The order of the low levels of LiH₃⁴⁺ (line, R = 2.5 bohr)

Two electrons move in the continuum around fixed nuclei: Li, H(1), H(2) and H(3) lie on a line in that order, with spacing R, where R = 2.5. In atomic units Ĥ = h₁ + h₂ + 1/r₁₂, with h = −∇²/2 − 3/r_Li − 1/r_H(1) − 1/r_H(2) − 1/r_H(3). Energies omit the nuclear repulsion, 2·1/2.5 + 3/2.5 + 1/5 + 3/5 + 3/7.5 = 3.2. The point group is C∞v, of whose rotations about the z axis only multiples of 45° are used to sort the states. Levels are numbered 1¹Σ⁺, 2¹Σ⁺, … in each sector. How much of their order can be proved?

Bounds are rounded outwards (lower ones down, upper ones up). Gaps come from the printed numbers.

The states of h below −0.76 are counted by the eigenvalues above 1 of its Birman–Schwinger kernel. Expanding that in 2024 Sturmians, with a bound on the rest, shows that eigenvalue number 30 is at most 0.992, so there are only 29: 11×σ + 6×π + 2×δ + φ. Gaussian orbitals |i⟩ approximate those, and 6×σ + 2×π more allow for correlation. Bounds on their residuals prove h ≥ Σ eᵢ|i⟩⟨i| − 0.76(1 − P), where P projects on all 39. These are the main ones used below, with their radius about the centre of charge, their mean inverse distance from each kind of centre (which shows where they sit) and their e:

orbital | √⟨r²⟩ | ⟨1/r_Li⟩ | ⟨1/r_H(1)⟩ | ⟨1/r_H(2)⟩ | ⟨1/r_H(3)⟩ | e
1σ | 2.55 | 3.01 | 0.40 | 0.20 | 0.13 | −5.251
2σ | 1.55 | 0.54 | 1.03 | 0.36 | 0.19 | −2.325
3σ | 2.76 | 0.33 | 0.45 | 0.92 | 0.37 | −1.892
1π | 2.81 | 0.75 | 0.40 | 0.21 | 0.14 | −1.841
4σ | 3.7 | 0.78 | 0.29 | 0.17 | 0.12 | −1.699
6σ | 4.3 | 0.25 | 0.41 | 0.52 | 0.80 | −1.372

Without repulsion a configuration has its bare energy, the sum of its e. A state with an electron outside P is only known to lie above −5.251 − 0.76 = −6.011, a ceiling on every bound from these orbitals. Bazley's projection restores part of the repulsion: by Cauchy–Schwarz, 1/r₁₂ is at least the operator that is (Q r₁₂ Q)⁻¹ on a set Q of configurations and 0 elsewhere, so that replacement lowers every level. Here Q holds all 1521 products, and the true Ĥ in the same space gives upper bounds (32 s). Each gap is relative to the level's distance below the one-electron ion at −5.235.

level | leading configuration (uncertified) | its bare energy | lower | upper | gap
1¹Σ⁺ | (1σ)² 96% | −5.251 − 5.251 = −10.502 | −8.927 | −8.738 | 5.4%
1³Σ⁺ | 1σ 2σ 88% | −5.251 − 2.325 = −7.576 | −7.144 | −7.123 | 1.1%
2¹Σ⁺ | 1σ 2σ 82% | −5.251 − 2.325 = −7.576 | −7.130 | −7.106 | 1.3%
2³Σ⁺ | 1σ 3σ 78% | −5.251 − 1.892 = −7.143 | −6.877 | −6.856 | 1.3%
3¹Σ⁺ | 1σ 3σ 70% | −5.251 − 1.892 = −7.143 | −6.867 | −6.842 | 1.6%
3³Σ⁺ | 1σ 6σ 45% | −5.251 − 1.372 = −6.623 | −6.544 | −6.519 | 1.9%
4¹Σ⁺ | 1σ 6σ 56% | −5.251 − 1.372 = −6.623 | −6.533 | −6.505 | 2.2%
1³Π | 1σ 1π 80% | −5.251 − 1.841 = −7.092 | −6.510 | −6.482 | 2.2%
1¹Π | 1σ 1π 69% | −5.251 − 1.841 = −7.092 | −6.486 | −6.453 | 2.7%
4³Σ⁺ | 1σ 4σ 79% | −5.251 − 1.699 = −6.950 | −6.399 | −6.368 | 2.7%
5¹Σ⁺ | 1σ 4σ 66% | −5.251 − 1.699 = −6.950 | −6.351 | −6.299 | 4.9%

The same calculation puts every other level at −6.296 or above, so exactly 5·1 + 1·2 + 4·3 + 1·6 = 25 states lie lower, counting each level's spin and spatial degeneracy. The proved order is 1¹Σ⁺ < {1³Σ⁺, 2¹Σ⁺} < {2³Σ⁺, 3¹Σ⁺} < {3³Σ⁺, 4¹Σ⁺, 1³Π, 1¹Π} < 4³Σ⁺ < 5¹Σ⁺, with chains of overlapping enclosures in braces. Within braces, 3³Σ⁺ lies below 1³Π and 1¹Π; 4¹Σ⁺ lies below 1¹Π. Repulsion puts 4¹Σ⁺ below 1¹Π, although 1σ 6σ starts 0.469 above 1σ 1π.

Separate Temple–Lehmann bounds with correlated Gaussians narrow 1¹Σ⁺ to [−8.75196468, −8.75195503], 1³Σ⁺ to [−7.124374, −7.124034] and 1³Π to [−6.48633, −6.48506]. That sharpens the order to 1¹Σ⁺ < {2¹Σ⁺, 1³Σ⁺} < {2³Σ⁺, 3¹Σ⁺} < {3³Σ⁺, 4¹Σ⁺} < {1³Π, 1¹Π} < 4³Σ⁺ < 5¹Σ⁺.

Where one configuration makes up at least half of both a triplet and a singlet of the same symmetry, the best of these enclosures test Hund's rule. The means are those of the pure configuration in each spin:

configuration | levels | ⟨r₁₂⟩ | ⟨1/r₁₂⟩ | singlet − triplet | lower level
1σ 2σ | 1³Σ⁺, 2¹Σ⁺ | 2.40, 2.37 | 0.492, 0.544 | [−0.005966, 0.018374] | undecided
1σ 3σ | 2³Σ⁺, 3¹Σ⁺ | 4.47, 4.45 | 0.297, 0.325 | [−0.011, 0.035] | undecided
1σ 1π | 1³Π, 1¹Π | 1.79, 1.70 | 0.678, 0.780 | [−0.00094, 0.03333] | undecided
1σ 4σ | 4³Σ⁺, 5¹Σ⁺ | 1.90, 1.85 | 0.627, 0.756 | [0.017, 0.100] | triplet